Building a superpotential for the exponential-cosine screened Coulomb potential in two dimensions, one function at a time

In the continuum in two dimensions, H = −½∇² + V(r) in atomic units, with V(r) = −e^(−0.02r) cos(0.02r)/r. Bound the lowest level E with m = 0 and with |m| = 2 by factorizing H. Errors are relative to the binding energy.

Bounds are rounded outwards (lower ones down, upper ones up). Errors come from the printed numbers, unless stated otherwise; those marked "under" are worst cases, rounded up.

For m = 0 and any φ(r), let A = d/dr − 1/(2r) + φ. On reduced radial functions H = ½A†A + L, where L = V + ½(φ′ + φ/r − φ²), so E ≥ inf L (Barta), as A†A ≥ 0. If the solution of Au = 0 has a finite norm and energy, it gives the upper bound ⟨L⟩. Maximizing inf L is a convex problem. Of 27 candidate terms, each step adds the one that does best and can be rounded and proved in interval arithmetic, with near ties going to the shorter formula. A few of the others, picked by rank, are compared with it, using unrounded and uncertified optima. The tables give each step's bounds, L at a few radii, and the time to round and prove the lower bound. Errors are measured from the middle of the node count's interval.

1. Alone, a constant leaves an error of 1.0%. Using 1/(2 + r) instead would make it 22 times as large, and using e^(−0.5r) instead would make it 25 times as large. With φ = 2, L = 1/r − 2 − cos(0.02r)e^(−0.02r)/r ≥ −2, tightest at r = ∞. Here u = √r exp(−2r).
2. Adding 1/(2 + r) removes 90% of the error. That gain would be 99% as large with e^(−0.5r), under 1% with r/(4 + r²) and under 1% with 1/r. With φ = 1.991 + 0.02/(2 + r), L = 0.9955/r − 1.9820405 − cos(0.02r)e^(−0.02r)/r + 0.01/(r(2 + r)) − 0.03982/(2 + r) − 0.0102/(2 + r)² ≥ −1.9821, tightest at r ≈ 0.21 and ∞. Here u = √r (2 + r)^(−0.02) exp(−1.991r).
3. Adding r e^(−0.5r) removes 96% of the error. That gain would be 96% as large with r/(4 + r²), 74% with r/√(0.25 + r²) and under 1% with 1/√r. With φ = 1.99 + 0.02/(2 + r) + 0.00494r e^(−0.5r), L = 0.995/r − 1.98005 − cos(0.02r)e^(−0.02r)/r + 0.01/(r(2 + r)) − 0.0398/(2 + r) + 0.00494e^(−0.5r) − 0.0110656r e^(−0.5r) − 0.0102/(2 + r)² − 0.0000988r e^(−0.5r)/(2 + r) − 0.0000122018r²e^(−r) ≥ −1.980084, tightest at r ≈ 0.45.
4. Adding e^(−0.5r) removes 52% of the error. That gain would be 93% as large with r/√(0.25 + r²). With φ = 1.9899 + 0.03/(2 + r) + 0.00483r e^(−0.5r) − 0.004875e^(−0.5r), φ′ = −0.03/(2 + r)² + 0.002415(2 − r)e^(−0.5r) + 0.0024375e^(−0.5r) and L ≥ −1.980041, tightest at r ≈ 0.13 and 0.74.

A validated node count gives −1.98000100 < E < −1.98000098.
step | lower | error | upper | error | L(0.03) | L(0.17) | L(0.42) | L(0.84) | L(2) | time
1 | −2 | 1.0% | −1.980000990 | under 6×10⁻⁷% | −1.980 | −1.980 | −1.980 | −1.980 | −1.980 | 6 ms
2 | −1.9821 | 0.11% | −1.98000010 | 0.000045% | −1.9699 | −1.9819 | −1.9811 | −1.9785 | −1.9736 | 50 ms
3 | −1.980084 | 0.0042% | −1.980000963 | under 2×10⁻⁶% | −1.980056 | −1.980059 | −1.980083 | −1.979976 | −1.97825 | 90 ms
4 | −1.980041 | 0.0020% | −1.980000983 | under 9×10⁻⁷% | −1.979823 | −1.980035 | −1.980019 | −1.980037 | −1.979030 | 0.1 s

Refitting without one term multiplies the final unrounded error by 200 (a constant), 6.5 (1/(2 + r)), 35 (r e^(−0.5r)) and 2.1 (e^(−0.5r)).

For |m| = 2, L = V + ½(φ′ + 5φ/r − φ²).

1. Alone, 1/(20 + r) leaves an error of 14%. Using e^(−0.05r) instead would make it 1.3 times as large, and using 1/√r instead would make it 2.4 times as large. With φ = 10/(20 + r), L = −cos(0.02r)e^(−0.02r)/r + 25/(r(20 + r)) − 55/(20 + r)² ≥ −0.0683, tightest at r ≈ 5.4. Here u = r^(5/2) (20 + r)⁻¹⁰.
2. Adding r/(400 + r²) removes 96% of the error. That gain would be 98% as large with r/√(400 + r²). With φ = 8.2/(20 + r) + 6.063r/(400 + r²), L = −cos(0.02r)e^(−0.02r)/r + 20.5/(r(20 + r)) + 18.189/(400 + r²) − 37.72/(20 + r)² − 49.7166r/((20 + r)(400 + r²)) − 24.4429845r²/(400 + r²)² ≥ −0.06045, tightest at r ≈ 4.0 and 8.6. Here u = r^(5/2) (20 + r)^(−8.2) (400 + r²)^(−3.0315).
3. Adding a constant removes 90% of the error. That gain would be 68% as large with r e^(−0.0025r²). With φ = 1.1/(20 + r) + 0.77r/(400 + r²) + 0.34656, L = 0.8664/r − 0.0600519168 − cos(0.02r)e^(−0.02r)/r + 2.75/(r(20 + r)) − 0.381216/(20 + r) + 2.31/(400 + r²) − 0.2668512r/(400 + r²) − 1.155/(20 + r)² − 0.847r/((20 + r)(400 + r²)) − 1.06645r²/(400 + r²)² ≥ −0.060188, tightest at r ≈ 4.2 and 9.4.

A validated node count gives −0.060158668 < E < −0.060158667.
step | lower | error | upper | error | L(2) | L(4.5) | L(7.1) | L(11) | L(20) | time
1 | −0.0683 | 14% | −0.0577 | 4.1% | −0.0255 | −0.0671 | −0.0659 | −0.0551 | −0.0340 | 10 ms
2 | −0.06045 | 0.48% | −0.060138 | 0.034% | −0.05880 | −0.06042 | −0.06040 | −0.06018 | −0.05243 | 40 ms
3 | −0.060188 | 0.049% | −0.06015854 | 0.00021% | −0.059897 | −0.060186 | −0.060177 | −0.060173 | −0.059397 | 80 ms

At step 2 the dual optimum (uncertified), the lowest-energy distribution that these terms can't rule out, puts probabilities 0.30 and 0.70 at r ≈ 3.66 and 9.02. Its ⟨r⟩ ≈ 7.41 and ⟨V⟩ ≈ −0.140 compare with the true 7.52 and −0.140.

These factorizations alone put the excitation energy between 1.919812 and 1.919883.